Free energy of the Ising antiferromagnet in a field on the dual bow-tie lattice

The infinite dual bow-tie lattice has sites A, B and C in each cell (x,y). The bonds are A–B, A–B(1,0), A–C(0,−1), B–C, B–C(−1,0) and their translates, where a bare letter means cell 0. Each site has a spin + or −, and δᵢⱼ is 1 for equal spins and 0 otherwise, while uᵢ is 1 for + and 0 for −. The Boltzmann weight has a factor (1/3)^δᵢⱼ for each bond and (5/3)^uᵢ for each site. Up to a shift of the energy's zero, that is H = −ΣJσᵢσⱼ − hΣσᵢ with βJ = −0.549 and βh = 0.255. Z sums these weights on a box of N sites with free boundaries. Bound p = lim (ln Z)/N, which is −βf per site.

Bounds are rounded outwards (lower ones down, upper ones up). Gaps and percentages come from the printed numbers.

Label sublattices by y mod 2, and give the states +, − independent probabilities (1/14, 13/14) on A₀ and C₀; (30/31, 1/31) on A₁ and C₁; (59/60, 1/60) on B₀; (1/33, 32/33) on B₁. By Gibbs–Bogoliubov, p is at least any state's entropy plus its mean log weight, here 0.17003 + 0.13057 ln(1/3) + 0.51533 ln(5/3), so p ≥ 0.2898.

Order the sites by y, then x, then letter, and write the weight as a product of one factor W per site, which depends on that site and on a few earlier ones, its shield. Summing over the last site turns its W into a number R(shield), and so on backwards, so each site multiplies Z by between min R and max R. Moving a positive factor from some sites in one W to their translates in another leaves p unchanged, and can make R more even. Each site is numbered 0, and its shield 1, 2, … is the first k of its list, but always includes those before the semicolon, with which it interacts.
A: C(0,−1); C(−1,0), A(−1,0), C(1,−1), C(2,−1), C(3,−1), C(−2,0), C(4,−1), C(−3,0), C(5,−1)
B: A, C(−1,0), A(−1,0); C(1,−1), C(2,−1), C(−2,0), C(3,−1), C(−3,0), C(4,−1), C(−4,0)
C: B; A, C(1,−1), C(−1,0), C(2,−1), C(−2,0), C(3,−1), C(−3,0), C(4,−1), C(−4,0)

With nothing moved, only the sites that interact with site 0 matter.
A: W = (1/3)^δ₀₁ · (5/3)^u₀, so R(+) = 5/9 + 1 = 14/9, R(−) = 5/3 + 1/3 = 2.
B: W = (1/3)^(δ₀₁ + δ₀₂ + δ₀₃) · (5/3)^u₀, so R(+++) = 5/81 + 1 = 86/81, R(++−) = R(+−+) = R(−++) = 5/27 + 1/3 = 14/27, R(+−−) = R(−+−) = R(−−+) = 5/9 + 1/9 = 2/3, R(−−−) = 5/3 + 1/27 = 46/27.
C: W = (1/3)^δ₀₁ · (5/3)^u₀, so R(+) = 5/9 + 1 = 14/9, R(−) = 5/3 + 1/3 = 2.
Hence 14/9 × 14/27 × 14/9 ≤ e^(3p) ≤ 2 × 46/27 × 2, and 0.075 ≤ p ≤ 0.640.

At k = 1, move factors from 1 of A to 0 of C; 1 of B to 0 of A; 3 of B to 0 of A and 1 of C to 0 of B.
A: W = (1/3)^δ₀₁ · (5/3)^u₀ · (9/8)^u₁ · (6/7)^(2u₀), so R(+) = 45/98 + 9/8 = 621/392, R(−) = 60/49 + 1/3 = 229/147.
B: W = (1/3)^(δ₀₁ + δ₀₂ + δ₀₃) · (5/3)^u₀ · (7/6)^(u₁ + u₃) · (4/5)^u₀, so R(+++) = 0.067 + 1.361 = 1.428, R(++−) = R(−++) = 0.1728 + 0.3889 = 0.5617, R(+−+) = 0.2016 + 0.4537 = 0.6553, R(+−−) = R(−−+) = 0.5185 + 0.1296 = 0.6481, R(−+−) = 0.44444 + 0.11111 ≈ 0.5556, R(−−−) = 1.333 + 0.037 = 1.370.
C: W = (1/3)^δ₀₁ · (5/3)^u₀ · (8/9)^u₀ · (5/4)^u₁, so R(+) = 50/81 + 5/4 = 605/324, R(−) = 40/27 + 1/3 = 49/27.
Hence, rounding outwards, 229/147 × 0.5555 × 49/27 ≤ e^(3p) ≤ 621/392 × 1.429 × 605/324, and 0.150 ≤ p ≤ 0.481.

At k = 3, move factors from 1,2 of B to 0,2 of A; 1,3 of B to 0,3 of A; 2,3 of B to 0,2 of C; 1,2 of C to 0,1 of B; 1 of B to 0 of A; 3 of B to 0 of A and 1 of C to 0 of B.
A: W = (1/3)^δ₀₁ · (5/3)^u₀ · (8/5)^(δ₀₂ + δ₀₃) · (6/7)^u₀ · (7/8)^u₀, so R(+++) = 16/15 + 1 = 31/15, R(++−) = R(+−+) = 2/3 + 8/5 = 34/15, R(+−−) = 5/12 + 64/25 = 893/300, R(−++) = 16/5 + 1/3 = 53/15, R(−+−) = R(−−+) = 2 + 8/15 = 38/15, R(−−−) = 5/4 + 64/75 = 631/300.
B: W = (1/3)^(δ₀₁ + δ₀₂ + δ₀₃) · (5/3)^u₀ · (5/8)^(δ₁₂ + δ₁₃) · (7/10)^δ₂₃ · (5/6)^δ₀₁ · (7/6)^u₁ · (8/7)^u₃ · (7/9)^u₀, so R(+++) = 0.3792, R(++−) = 0.3306, R(+−+) = 0.3778, R(+−−) = 0.2941 + 0.0907 = 0.3848, R(−++) = 0.3374, R(−+−) = 0.27006 + 0.05787 ≈ 0.3279, R(−−+) = 0.3748, R(−−−) = 0.3629.
C: W = (1/3)^δ₀₁ · (5/3)^u₀ · (10/7)^δ₀₂ · (6/5)^δ₁₂ · (9/7)^u₁, so R(+++) = R(++−) = 60/49 + 54/35 = 678/245, R(+−+) = R(+−−) = 5/7 + 90/49 = 125/49, R(−++) = R(−+−) = 50/21 + 1/3 = 19/7, R(−−+) = R(−−−) = 2 + 4/7 = 18/7.
Hence, rounding outwards, 31/15 × 0.3279 × 125/49 ≤ e^(3p) ≤ 53/15 × 0.3849 × 678/245, and 0.182 ≤ p ≤ 0.442.

Next, arbitrary moved factors are optimized for each side separately, the lower one by a local search. The upper bound is then the Markov entropy decomposition, which replaces the entropy per site by that of a site given its shield. Gaps are relative to Δ = p − 0.0330, the gain over uniformly random states, which is 0.280 at the midpoint of the best bounds.
k | shield states | p ≥ | p ≤ | gap/Δ | time
1 | 12 | 0.184 | 0.465 | 100% | 0.08 s
2 | 16 | 0.202 | 0.397 | 70% | 0.08 s
3 | 24 | 0.246 | 0.353 | 38% | 0.09 s
4 | 48 | 0.281 | 0.333 | 19% | 0.1 s
6 | 192 | 0.297 | 0.324 | 9.6% | 0.2 s
8 | 768 | 0.304 | 0.320 | 5.7% | 2 s
10 | 3,072 | 0.3079 | 0.3172 | 3.3% | 23 s

Adding C(1,−1) for A, C(1,−1) for B and C(−1,0) for C at k = 4 divides the gap by 2.1, while adding C(−1,0) for A and A for C at k = 2 removes 31% of it. The table's lower bounds first beat the product state's at k = 6. The Bethe approximation, 0.3054, lies 0.89% of Δ below the best lower bound. At k = 6, the upper bound is 0.640 with nothing moved, 0.465 with one-site factors, 0.332 with pairs, 0.325 with triples and 0.324 with four-site factors, as with all factors.

The local distribution that attains the k = 10 upper bound has, uncertified, ⟨δᵢⱼ⟩ = 0.156 and ⟨uᵢ⟩ = 0.522, against 0.078 and 0.515 in the product state. With the weight (5/3)^(uᵢ) changed to w^(uᵢ), the bounds on p are these.
w | product state ≥ | k = 6 ≥ | k = 6 ≤
6/5 | 0.122 | 0.126 | 0.155
4/3 | 0.175 | 0.180 | 0.209
3/2 | 0.235 | 0.241 | 0.269
5/3 | 0.289 | 0.297 | 0.324
2 | 0.384 | 0.395 | 0.420
5/2 | 0.501 | 0.517 | 0.539
4 | 0.753 | 0.785 | 0.800